Squares of differential operators for a quartic dispersion

(a) On the line, with p = −i d/dx, let H = p⁴ + 2px²p − 3p² + 4x⁴. Enclose E₀, the infimum of ⟨H⟩.
(b) As in (a), with H = p⁴ + 3px²p − 3p² + 4x⁴.
(c) As in (a), with H = p⁴ + 4px²p − 3p² + 4x⁴.

Bounds are rounded outwards (lower ones down, upper ones up). Gaps and percentages come from the rounded numbers as printed.

(a) H is real, so take ψ real. Products are reduced by parts: ∫fψψ′ = −½∫f′ψ², ∫fψ′ψ″ = −½∫f′ψ′² and ∫fψψ″ = ∫(½f″ψ² − fψ′²).

The squares
  ‖ψ″ − x²ψ + (7/4)ψ‖² = ⟨p⁴ + 2px²p − (7/2)p² + x⁴ − (7/2)x² + 17/16⟩
  3‖x²ψ − (1/6)ψ‖² = ⟨3x⁴ − x² + 1/12⟩
  (1/2)‖ψ′ + 3xψ‖² = ⟨(1/2)p² + (9/2)x² − 3/2⟩
add up to ⟨H − 17/48⟩, so E₀ ≥ 17/48 > 0.354.

Mixing xψ′ into the squares does better:
  ‖ψ″ + 2x²ψ + (39/16)xψ′ + (25/16)ψ‖² = ⟨p⁴ + (497/256)px²p − (89/16)p² + 4x⁴ − (67/8)x² + 337/128⟩
  (15/256)‖xψ′ + (1/15)ψ‖² = ⟨(15/256)px²p − 7/1920⟩
  (41/16)‖ψ′ + (74/41)xψ‖² = ⟨(41/16)p² + (1369/164)x² − 37/8⟩
  (9/328)‖xψ‖² = ⟨(9/328)x²⟩
These add up to ⟨H − 479/240⟩, so E₀ ≥ 479/240 > 1.995.

The state e^(−5x²/6) has ⟨p⁴⟩ = 25/12, ⟨px²p⟩ = 3/4, ⟨p²⟩ = 5/6 and ⟨x⁴⟩ = 27/100, so E₀ ≤ 25/12 + 3/2 − 5/2 + 27/25 = 649/300 < 2.164.

The state (1 − x²/6)e^(−2x²/3) has ⟨p⁴⟩ = 1484/681, ⟨px²p⟩ = 705/908, ⟨p²⟩ = 590/681 and ⟨x⁴⟩ = 3537/14528, so E₀ ≤ 1484/681 + 705/454 − 590/227 + 3537/3632 = 22955/10896 < 2.107.

So 1.995 ≤ E₀ ≤ 2.107, a gap of 3.4% of the height above the least value of H's Weyl symbol (3.33). Numerically (uncertified) E₀ ≈ 2.0822. On the same scale the lower bounds 0.354 and 1.995 miss it by 52% and 2.6%, and the upper bounds 2.164 and 2.107 by 2.5% and 0.74%.

(b) The squares
  ‖ψ″ − (3/2)x²ψ + (9/5)ψ‖² = ⟨p⁴ + 3px²p − (18/5)p² + (9/4)x⁴ − (27/5)x² + 6/25⟩
  (7/4)‖x²ψ − (2/35)ψ‖² = ⟨(7/4)x⁴ − (1/5)x² + 1/175⟩
  (3/5)‖ψ′ + 3xψ‖² = ⟨(3/5)p² + (27/5)x² − 9/5⟩
  (1/5)‖xψ‖² = ⟨(1/5)x²⟩
add up to ⟨H − 272/175⟩, so E₀ ≥ 272/175 > 1.554.

Mixing xψ′ into the squares does better:
  ‖ψ″ + 2x²ψ + (66/25)xψ′ + (41/25)ψ‖² = ⟨p⁴ + (1856/625)px²p − (148/25)p² + 4x⁴ − (232/25)x² + 59/25⟩
  (19/625)‖xψ′ + ψ‖² = ⟨(19/625)px²p⟩
  (73/25)‖ψ′ + (130/73)xψ‖² = ⟨(73/25)p² + (676/73)x² − 26/5⟩
  (36/1825)‖xψ‖² = ⟨(36/1825)x²⟩
These add up to ⟨H − 71/25⟩, so E₀ ≥ 71/25 = 2.84.

The state e^(−5x²/6) has ⟨p⁴⟩ = 25/12, ⟨px²p⟩ = 3/4, ⟨p²⟩ = 5/6 and ⟨x⁴⟩ = 27/100, so E₀ ≤ 25/12 + 9/4 − 5/2 + 27/25 = 437/150 < 2.914.

So 2.840 ≤ E₀ ≤ 2.914, a gap of 2.0% of the height above the least value of H's Weyl symbol (3.63). Numerically (uncertified) E₀ ≈ 2.8802. On the same scale the lower bounds 1.554 and 2.840 miss it by 37% and 1.1%, and the upper by 0.93%.

(c) The squares
  ‖ψ″ − 2x²ψ + (19/10)ψ‖² = ⟨p⁴ + 4px²p − (19/5)p² + 4x⁴ − (38/5)x² − 39/100⟩
  (4/5)‖ψ′ + 3xψ‖² = ⟨(4/5)p² + (36/5)x² − 12/5⟩
  (2/5)‖xψ‖² = ⟨(2/5)x²⟩
add up to ⟨H − 279/100⟩, so E₀ ≥ 279/100 = 2.79.

Mixing xψ′ into the squares does better:
  ‖ψ″ + 2x²ψ + (113/40)xψ′ + (69/40)ψ‖² = ⟨p⁴ + (6369/1600)px²p − (251/40)p² + 4x⁴ − (201/20)x² + 841/400⟩
  (31/1600)‖xψ′ + (3/31)ψ‖² = ⟨(31/1600)px²p − 21/12400⟩
  (131/40)‖ψ′ + (229/131)xψ‖² = ⟨(131/40)p² + (52441/5240)x² − 229/40⟩
  (221/5240)‖xψ‖² = ⟨(221/5240)x²⟩
These add up to ⟨H − 2247/620⟩, so E₀ ≥ 2247/620 > 3.624.

The state e^(−5x²/6) has ⟨p⁴⟩ = 25/12, ⟨px²p⟩ = 3/4, ⟨p²⟩ = 5/6 and ⟨x⁴⟩ = 27/100, so E₀ ≤ 25/12 + 3 − 5/2 + 27/25 = 1099/300 < 3.664.

So 3.624 ≤ E₀ ≤ 3.664, a gap of 1.0% of the height above the least value of H's Weyl symbol (3.90). Numerically (uncertified) E₀ ≈ 3.6501. On the same scale the lower bounds 2.790 and 3.624 miss it by 22% and 0.67%, and the upper by 0.36%.